Frustrating spins 1/2 on a fan of 6 triangles

All 8 sites have spin s = 1/2. H = Σ J Sᵢ·Sⱼ over 13 bonds:
J = 2 on 4–8
J = 1 on 1–2, 1–8, 3–4, 4–5, 6–7, 7–8
J = x on 2–3, 2–8, 3–8, 5–6, 5–8, 6–8
As x rises from 0, bound the first point x* at which the ground state's total spin changes.

Bounds are rounded outwards (lower ones down, upper ones up), and the intercepts and slopes of the states' lines are rounded up. Percentages come from the printed bounds.

Write H = A + xB. For x ≤ 0, Lieb–Mattis applies to the sublattices {1,4,7} and {2,3,5,6,8}, of spins 3×1/2 = 3/2 and 5×1/2 = 5/2, so S = 1. Let E be the lowest energy with S = 1, and F that of the other 4 sectors. Certified diagonalization (<0.1 s) gives, at x = 0:
S | multiplets | energy ≥ | slope ⟨B⟩ ≤
0 | 14 | −3.145 | 0.254
1 | 28 | −3.501 | 0.998
2 | 20 | −2.415 | 1.115
3 | 7 | −1.211 | 0.746
4 | 1 | 1.999 | 1.501

Split B into solvable pieces, with S(…) summing spins:
  0.5 S(2,3,8)² ≥ 0.5×(1/2)×(3/2) = 0.375; likewise S(5,6,8)²
Subtract the squares' s(s+1) terms, 3×0.75 = 2.25. So B ≥ 2×0.375 − 2.25 = −1.5. By Weyl, F ≥ −3.145 − 1.5x while E's state at x = 0 gives E ≤ −3.5 + 0.998x, so x* ≥ 0.355/2.498 ≥ 0.142.

E and F are concave, so they lie above their chords and below their states' lines ⟨A⟩ + x⟨B⟩. The spin holds while one of E's lines is under F's chords, and has changed once one of F's lines is under E's chords. A coarse scan first finds the spin changed at x = 0.5, so start there.
x = 0.5: E ≥ −3.201 with line −3.125 − 0.148x, and F ≥ −3.223 (S = 0) with line −2.96 − 0.524x.
  −3.5 + 0.998x minus F's chord is −0.355 at 0 and 0.222 at 0.5, so x* ≥ 0.5×0.355/0.577 ≥ 0.30.
  −2.96 − 0.524x minus E's chord is 0.541 at 0 and −0.021 at 0.5, so x* ≤ 0.5×0.541/0.562 ≤ 0.49.
x = 0.4: E ≥ −3.209 with line −3.323 + 0.289x, and F ≥ −3.178 (S = 0) with line −3.021 − 0.389x.
  [0, 0.4] is safe: at worst, at 0.4, −3.207 < −3.178.
  −3.323 + 0.289x minus F's chord is −0.0294 at 0.4 and 0.0445 at 0.5, so x* ≥ 0.4 + 0.1×0.0294/0.0739 ≥ 0.439.
  −2.96 − 0.524x minus E's chord is 0.0394 at 0.4 and −0.021 at 0.5, so x* ≤ 0.4 + 0.1×0.0394/0.0604 ≤ 0.466.
x = 0.45: E ≥ −3.1989 with line −3.238 + 0.0871x, and F ≥ −3.1983 (S = 0) with line −2.992 − 0.4583x.
  [0.4, 0.45] is safe: at worst, at 0.45, −3.1988 < −3.1983.
  −3.238 + 0.0871x minus F's chord is −0.000505 at 0.45 and 0.02855 at 0.5, so x* ≥ 0.45 + 0.05×0.000505/0.029055 ≥ 0.4508.
  −2.992 − 0.4583x minus E's chord is 0.000665 at 0.45 and −0.02015 at 0.5, so x* ≤ 0.45 + 0.05×0.000665/0.020815 ≤ 0.4516.

So 0.4508 ≤ x* ≤ 0.4516. The width is 0.18% of the lower end, and Weyl's bound reached 31% of that end. To first order in x, S = 0 would cross at (−3.145 + 3.501)/(0.998 − 0.254) ≈ 0.478. Classical spins start to cant near 0.167. Further diagonalization finds a ground state with S = 0 at x = 0.453 and 0.5; S = 1 at x = 1, 1.5, 2, 3, 5 and 10.